A sum of squares for the Hubbard model on an open chain of five sites

The operator cᵢσ removes an electron of spin σ, with nᵢσ = c†ᵢσcᵢσ and nᵢ = nᵢ↑ + nᵢ↓. Summing over both spins, over all sites and over the bonds 1–2, 2–3, 3–4, 4–5, H = −Σ t(c†ᵢσcⱼσ + h.c.) + Σ U nᵢ↑nᵢ↓. There are N particles. Enclose the lowest eigenvalue E₀ for
  (a) t = 3; U = 2; N = 4
  (b) t = 1; U = 2; N = 5

Bounds are rounded outwards (lower ones down, upper ones up). Unless stated otherwise, percentages come from the rounded numbers as printed.

(a) The aim is to write the energy as a constant plus squares A†A, whose means cannot be negative. H is unchanged by complex conjugation, ↑ ↔ ↓ and the site permutation (1 5)(2 4). Average the ground state over the group that these generate, and write ≃ between operators that then have equal means. Then H ≃ −24c†₁↑c₂↑ − 24c†₂↑c₃↑ + 4n₁↑n₁↓ + 4n₂↑n₂↓ + 2n₃↑n₃↓. Take
  A₁ = 2c₁↑ − 3c₂↑ + 2c₃↑
    A₁†A₁ = 4n₁↑ + 9n₂↑ + 4n₃↑ − (6c†₁↑c₂↑ − 4c†₁↑c₃↑ + 6c†₂↑c₃↑ + h.c.) ≃ 4n₁↑ + 9n₂↑ + 4n₃↑ − 12c†₁↑c₂↑ + 8c†₁↑c₃↑ − 12c†₂↑c₃↑
  A₂ = 8c†₁↑ + 11c†₂↑ + 8c†₃↑ − n₂↓c†₂↑
    A₂†A₂ = 249 − 64n₁↑ − 121n₂↑ − 21n₂↓ − 64n₃↑ + 21n₂↑n₂↓ − (88c†₁↑c₂↑ + 64c†₁↑c₃↑ + 88c†₂↑c₃↑ − 8n₂↓c†₁↑c₂↑ − 8n₂↓c†₂↑c₃↑ + h.c.) ≃ 249 − 64n₁↑ − 142n₂↑ − 64n₃↑ − 176c†₁↑c₂↑ − 128c†₁↑c₃↑ − 176c†₂↑c₃↑ + 21n₂↑n₂↓ + 16n₂↑c†₁↓c₂↓ + 16n₂↑c†₂↓c₃↓
  A₃ = n₂↑ − 2c†₂↑c₁↑ + n₂↑n₂↓
    A₃†A₃ = 4n₁↑ + n₂↑ − 4n₁↑n₂↑ + 3n₂↑n₂↓ − (2c†₁↑c₂↑ + 2n₂↓c†₁↑c₂↑ + h.c.) ≃ 4n₁↑ + n₂↑ − 4c†₁↑c₂↑ − 4n₁↑n₂↑ + 3n₂↑n₂↓ − 4n₂↑c†₁↓c₂↓
  A₄ = n₂↓ − c†₂↓c₃↓ + n₂↑n₂↓
    A₄†A₄ = n₂↓ + n₃↓ + 3n₂↑n₂↓ − n₂↓n₃↓ − (c†₂↓c₃↓ + n₂↑c†₂↓c₃↓ + h.c.) ≃ n₂↑ + n₃↑ − 2c†₂↑c₃↑ + 3n₂↑n₂↓ − n₂↑n₃↑ − 2n₂↑c†₂↓c₃↓
  (Σn − 4) ≃ −4 + 4n₁↑ + 4n₂↑ + 2n₃↑, whose mean is 0
Let W = 16A₁†A₁ + A₂†A₂ + 4A₃†A₃ + 8A₄†A₄ − 4(Σn − 4), and compare it with the energy term by term:
operator | coefficient in W | in 16H
c†₁↑c₂↑ | 16·(−12) − 176 + 4·(−4) = −384 | −384
c†₂↑c₃↑ | 16·(−12) − 176 + 8·(−2) = −384 | −384
n₁↑n₁↓ | 0 | 64
n₂↑n₂↓ | 21 + 4·3 + 8·3 = 57 | 64
n₃↑n₃↓ | 0 | 32
n₁↑ | 16·4 − 64 + 4·4 − 4·4 = 0 | 0
c†₁↑c₃↑ | 16·8 − 128 = 0 | 0
n₂↑ | 16·9 − 142 + 4 + 8 − 4·4 = −2 | 0
n₃↑ | 16·4 − 64 + 8 − 4·2 = 0 | 0
n₂↑c†₁↓c₂↓ | 16 + 4·(−4) = 0 | 0
n₂↑c†₂↓c₃↓ | 16 + 8·(−2) = 0 | 0
n₁↑n₂↑ | 4·(−4) = −16 | 0
n₂↑n₃↑ | 8·(−1) = −8 | 0
1 | 249 − 4·(−4) = 265 | 0
So 16H ≃ W − 265 + 2n₂↑ + 64n₁↑n₁↓ + 16n₁↑n₂↑ + 7n₂↑n₂↓ + 8n₂↑n₃↑ + 32n₃↑n₃↓. As ⟨W⟩ ≥ 0 and products of n's have means in [0, 1] and the other terms in [−½, ½], E₀ ≥ −265/16 = −16.5625.

For an upper bound, fill the orthogonal orbitals (2, 3, 4, 3, 2) and (1, 1, 0, −1, −1) with both spins. Then γᵢⱼ = ⟨c†ᵢcⱼ⟩ for one spin is the sum of vᵢvⱼ/|v|² over the orbitals v, so γ₁₁ = γ₅₅ = 29/84, γ₂₂ = γ₄₄ = 13/28, γ₃₃ = 8/21, γ₁₂ = γ₄₅ = 11/28, γ₂₃ = γ₃₄ = 2/7. By Wick's theorem, ⟨nᵢnⱼ⟩ = γᵢᵢγⱼⱼ − γᵢⱼ², without the last term for opposite spins, so ⟨n₁↑n₁↓⟩ = ⟨n₅↑n₅↓⟩ = 841/7056, ⟨n₂↑n₂↓⟩ = ⟨n₄↑n₄↓⟩ = 169/784, ⟨n₃↑n₃↓⟩ = 64/441. This gives −24·(11/28) − 24·(2/7) = −114/7 from the hopping and 4·(841/7056) + 4·(169/784) + 2·(64/441) = 479/294 from the interaction. So ⟨H⟩ = −4309/294 ≤ −14.6564.

Hence −16.5625 ≤ E₀ ≤ −14.6564, a gap of 12% of the energy that the trial state gains by hopping (16.286). Numerically (uncertified) E₀ ≈ −14.8577, so the lower bound has 89% of the slack. Of the unrounded lower bound's slack in the ground state, in shares rounded to add up, the squares in turn hold 18%, 19%, 2%, 15%, and the leftover terms 46%.

(b) Average as before. Then H ≃ −8c†₁↑c₂↑ − 8c†₂↑c₃↑ + 4n₁↑n₁↓ + 4n₂↑n₂↓ + 2n₃↑n₃↓. Take
  A₁ = 10c₃↑ − 10c₄↑ + 9c₅↑ − 2n₃↓c₃↑ − 6n₄↓c₄↑
    A₁†A₁ = 100n₃↑ + 100n₄↑ + 81n₅↑ − 36n₃↑n₃↓ + 156n₄↑n₄↓ − (100c†₃↑c₄↑ − 90c†₃↑c₅↑ + 90c†₄↑c₅↑ − 20n₃↓c†₃↑c₄↑ + 18n₃↓c†₃↑c₅↑ + 60n₄↓c†₃↑c₄↑ + 54n₄↓c†₄↑c₅↑ − 12n₃↓n₄↓c†₃↑c₄↑ + h.c.) ≃ 81n₁↑ + 100n₂↑ + 100n₃↑ − 180c†₁↑c₂↑ + 180c†₁↑c₃↑ − 200c†₂↑c₃↑ + 156n₂↑n₂↓ − 36n₃↑n₃↓ − 108n₂↑c†₁↓c₂↓ − 120n₂↑c†₂↓c₃↓ − 36n₃↑c†₁↓c₃↓ + 40n₃↑c†₂↓c₃↓ + 24n₂↑n₃↑c†₂↓c₃↓
  A₂ = 5c†₃↑ + 6c†₄↑ + 3c†₅↑ − n₃↓c†₃↑ − 2n₄↓c†₄↑
    A₂†A₂ = 70 − 25n₃↑ − 9n₃↓ − 36n₄↑ − 20n₄↓ − 9n₅↑ + 9n₃↑n₃↓ + 20n₄↑n₄↓ − (30c†₃↑c₄↑ + 15c†₃↑c₅↑ + 18c†₄↑c₅↑ − 6n₃↓c†₃↑c₄↑ − 3n₃↓c†₃↑c₅↑ − 10n₄↓c†₃↑c₄↑ − 6n₄↓c†₄↑c₅↑ + 2n₃↓n₄↓c†₃↑c₄↑ + h.c.) ≃ 70 − 9n₁↑ − 56n₂↑ − 34n₃↑ − 36c†₁↑c₂↑ − 30c†₁↑c₃↑ − 60c†₂↑c₃↑ + 20n₂↑n₂↓ + 9n₃↑n₃↓ + 12n₂↑c†₁↓c₂↓ + 20n₂↑c†₂↓c₃↓ + 6n₃↑c†₁↓c₃↓ + 12n₃↑c†₂↓c₃↓ − 4n₂↑n₃↑c†₂↓c₃↓
  A₃ = n₃↑ − 4c†₃↑c₂↑ + 7n₃↑n₃↓
    A₃†A₃ = 16n₂↑ + n₃↑ − 16n₂↑n₃↑ + 63n₃↑n₃↓ − (4c†₂↑c₃↑ + 28n₃↓c†₂↑c₃↑ + h.c.) ≃ 16n₂↑ + n₃↑ − 8c†₂↑c₃↑ − 16n₂↑n₃↑ + 63n₃↑n₃↓ − 56n₃↑c†₂↓c₃↓
  A₄ = 5n₁↓ − 3n₂↑ − 6c†₁↓c₂↓ + 9n₁↑n₁↓
    A₄†A₄ = 25n₁↓ + 9n₂↑ + 36n₂↓ + 171n₁↑n₁↓ − 30n₁↓n₂↑ − 36n₁↓n₂↓ − 54n₁↑n₁↓n₂↑ − (30c†₁↓c₂↓ + 54n₁↑c†₁↓c₂↓ − 18n₂↑c†₁↓c₂↓ + h.c.) ≃ 25n₁↑ + 45n₂↑ − 60c†₁↑c₂↑ + 171n₁↑n₁↓ − 36n₁↑n₂↑ − 30n₁↑n₂↓ − 108n₁↑c†₁↓c₂↓ + 36n₂↑c†₁↓c₂↓ − 54n₁↑n₁↓n₂↑
  A₅ = 2c†₁↑c†₁↓ − c†₁↓c†₂↑ (a Q condition, as squares of pairs c†c† are called)
    A₅†A₅ = 5 − 4n₁↑ − 5n₁↓ − n₂↑ + 4n₁↑n₁↓ + n₁↓n₂↑ − (2c†₁↑c₂↑ − 2n₁↓c†₁↑c₂↑ + h.c.) ≃ 5 − 9n₁↑ − n₂↑ − 4c†₁↑c₂↑ + 4n₁↑n₁↓ + n₁↑n₂↓ + 4n₁↑c†₁↓c₂↓
  (Σn − 5) ≃ −5 + 4n₁↑ + 4n₂↑ + 2n₃↑, whose mean is 0
Let W = A₁†A₁ + 6A₂†A₂ + 2A₃†A₃ + A₄†A₄ + 27A₅†A₅ + 48(Σn − 5):
operator | in W | in 72H
c†₁↑c₂↑ | −180 + 6·(−36) − 60 + 27·(−4) = −564 | −576
c†₂↑c₃↑ | −200 + 6·(−60) + 2·(−8) = −576 | −576
n₁↑n₁↓ | 171 + 27·4 = 279 | 288
n₂↑n₂↓ | 156 + 6·20 = 276 | 288
n₃↑n₃↓ | −36 + 6·9 + 2·63 = 144 | 144
n₃↑ | 100 + 6·(−34) + 2 + 48·2 = −6 | 0
c†₁↑c₃↑ | 180 + 6·(−30) = 0 | 0
n₂↑c†₂↓c₃↓ | −120 + 6·20 = 0 | 0
n₂↑ | 100 + 6·(−56) + 2·16 + 45 + 27·(−1) + 48·4 = 6 | 0
n₃↑c†₂↓c₃↓ | 40 + 6·12 + 2·(−56) = 0 | 0
n₁↑ | 81 + 6·(−9) + 25 + 27·(−9) + 48·4 = 1 | 0
n₃↑c†₁↓c₃↓ | −36 + 6·6 = 0 | 0
n₂↑c†₁↓c₂↓ | −108 + 6·12 + 36 = 0 | 0
n₂↑n₃↑c†₂↓c₃↓ | 24 + 6·(−4) = 0 | 0
n₂↑n₃↑ | 2·(−16) = −32 | 0
n₁↑n₂↓ | −30 + 27 = −3 | 0
n₁↑n₁↓n₂↑ | −54 | 0
n₁↑n₂↑ | −36 | 0
n₁↑c†₁↓c₂↓ | −108 + 27·4 = 0 | 0
1 | 6·70 + 27·5 + 48·(−5) = 315 | 0
So 72H ≃ W − 315 − n₁↑ − 6n₂↑ + 6n₃↑ − 12c†₁↑c₂↑ + 9n₁↑n₁↓ + 36n₁↑n₂↑ + 3n₁↑n₂↓ + 12n₂↑n₂↓ + 32n₂↑n₃↑ + 54n₁↑n₁↓n₂↑. Thus E₀ ≥ (−315 − 1 − 6 − 6)/72 = −41/9 ≥ −4.5556.

For an upper bound, take the product (unnormalized; a ket lists its sites' occupations 0, ↑, ↓ or 2, and its own creation operators stand in the order of those sites, ↑ before ↓):
  2|20⟩ + 3|↑↓⟩ − 3|↓↑⟩ + 2|02⟩ on sites 1 and 2, with ⟨c†₁↑c₂↑⟩ = ⟨c†₁↓c₂↓⟩ = 6/13, ⟨n₁↑n₁↓⟩ = ⟨n₂↑n₂↓⟩ = 2/13
  |2↑0⟩ + 2|20↑⟩ − 2|↑20⟩ − 2|↑↑↓⟩ + 4|↑↓↑⟩ − 2|↑02⟩ − 2|↓↑↑⟩ + 2|02↑⟩ − |0↑2⟩ on sites 3, 4 and 5, with ⟨c†₃↑c₄↑⟩ = ⟨c†₃↓c₄↓⟩ = ⟨c†₄↑c₅↑⟩ = ⟨c†₄↓c₅↓⟩ = 1/3, ⟨n₃↑n₃↓⟩ = ⟨n₅↑n₅↓⟩ = 5/42, ⟨n₄↑n₄↓⟩ = 4/21
The blocks are created one after another. Between two of them, hopping has mean 0, and densities are independent. This gives −4·(6/13) − 8·(1/3) = −176/39 from the hopping and 4·(2/13) + 4·(5/42) + 2·(4/21) = 134/91 from the interaction. So ⟨H⟩ = −830/273 ≤ −3.0402.

Hence −4.5556 ≤ E₀ ≤ −3.0402, a gap of 34% of the energy that the trial state gains by hopping (4.513). Numerically E₀ ≈ −3.5542, so the lower bound has 66% of the slack. The squares hold 17%, 22%, 16%, 12%, 4%, and the leftover terms 29%.